How low can the energy of Ar₁₃ go?

234 nonrelativistic electrons move in the continuum among 13 fixed point nuclei: 13 of charge 18. All Coulomb terms are included. E is the infimum of the ground-state energy, in hartrees, over all positions of the nuclei at which balls around them don't overlap, of radius 1.4 bohr for Ar. Bound it by hand.

Final and intermediate bounds are rounded outwards (lower ones down, upper ones up), with the constant K rounded down. Gaps come from the printed bounds.

1. The united atom. Drop every repulsion, and give a nucleus of charge Z the share Z/234 of the kinetic energy. The Hamiltonian becomes an average of bare atoms of charge 234, whose shells fill as 2, 8, 18, 32, 50, 72, 52:
E ≥ −27378·(2 + 8/4 + 18/9 + 32/16 + 50/25 + 72/36 + 52/49) ≥ −357600.

2. The nearest nucleus. By Baxter's inequality the whole potential energy is at least −Σ 37/dᵢ, where dᵢ is electron i's distance from the nearest nucleus. The kinetic energy at density ρ is at least K∫ρ^(5/3) (Lieb–Thirring), with K = 2.23 (Frank, Hundertmark, Jex and Nam), and Kρ^(5/3) − Wρ ≥ −cW₊^(5/2) with c = 0.4(0.6/K)^(3/2). Here c ≤ 0.0559. For W = 37/d − 37/0.4, ∫W₊^(5/2) ≤ 13·(5π²/4)·37^(5/2)·√0.4 ≤ 844700, so
E ≥ −0.0559·844700 − 234·37/0.4 ≥ −68870.

3. Neutral balls. By Lieb and Oxford, Σ 1/rᵢⱼ averages at least the Hartree energy D less 1.68∫ρ^(4/3). Since 1.68ρ^(4/3) ≤ 0.17ρ^(5/3) + 0.84²ρ/0.17, that costs 0.84²·234/0.17 ≤ 971.3 and leaves K = 2.06, with c ≤ 0.0629. Replace D by its tangent at a set of spherical clouds, each of which screens one nucleus to W = Z(1 − r/R)²/r within a radius R that fits in its ball. By Newton's theorem the clouds' mutual energy cancels the nuclear repulsion. Each cloud's own energy is 2Z²/(3R), and ∫W^(5/2) = (2048π/693)Z^(5/2)√R.
Ar, with R = 0.66: 2·18²/(3·0.66) + 0.0629·(2048π/693)·18^(5/2)·√0.66 ≤ 979.5
So E ≥ −13·979.5 − 971.3 ≥ −13710.

4. Separate atoms as the trial state. For this bound, take the filling 1s² 2p⁶ 2s² 3d⁸, which needn't be the atom's own. Average over determinants and drop exchange. By Newton's theorem each pair repels by at most ⟨1/r⟩ of its later member, so each subshell sees a point charge Z* and can be hydrogenic. Within a nodeless one there is a further factor 1 − C(4n, 2n)/16ⁿ, at most 5/8 for 1s, 0.73 for 2p and 0.78 for 3d. Some combination of hydrogenic 1s and 2s is orthogonal to the 1s already chosen, and serves as 2s with energy at most −Z*²/8.
Ar 1s²: Z* = 18 − 5/16 = 17.6875, energy −2·17.6875²/2 ≤ −312.8
Ar 2p⁶: Z* = 18 − 2 − 2.5·0.73 = 14.175, energy −6·14.175²/8 ≤ −150.6
Ar 2s²: Z* = 18 − 8 − 0.5 = 9.5, energy −2·9.5²/8 ≤ −22.5
Ar 3d⁸: Z* = 18 − 10 − 3.5·0.78 = 5.27, energy −8·5.27²/18 ≤ −12.3
Adding the atoms, E ≤ −13·498.2 ≤ −6470.

Result: −13710 ≤ E ≤ −6470. Relative to the trial state's total binding, 6470, the gaps are 5427% (united atom), 964% (Baxter and Lieb–Thirring) and 112% (neutral balls).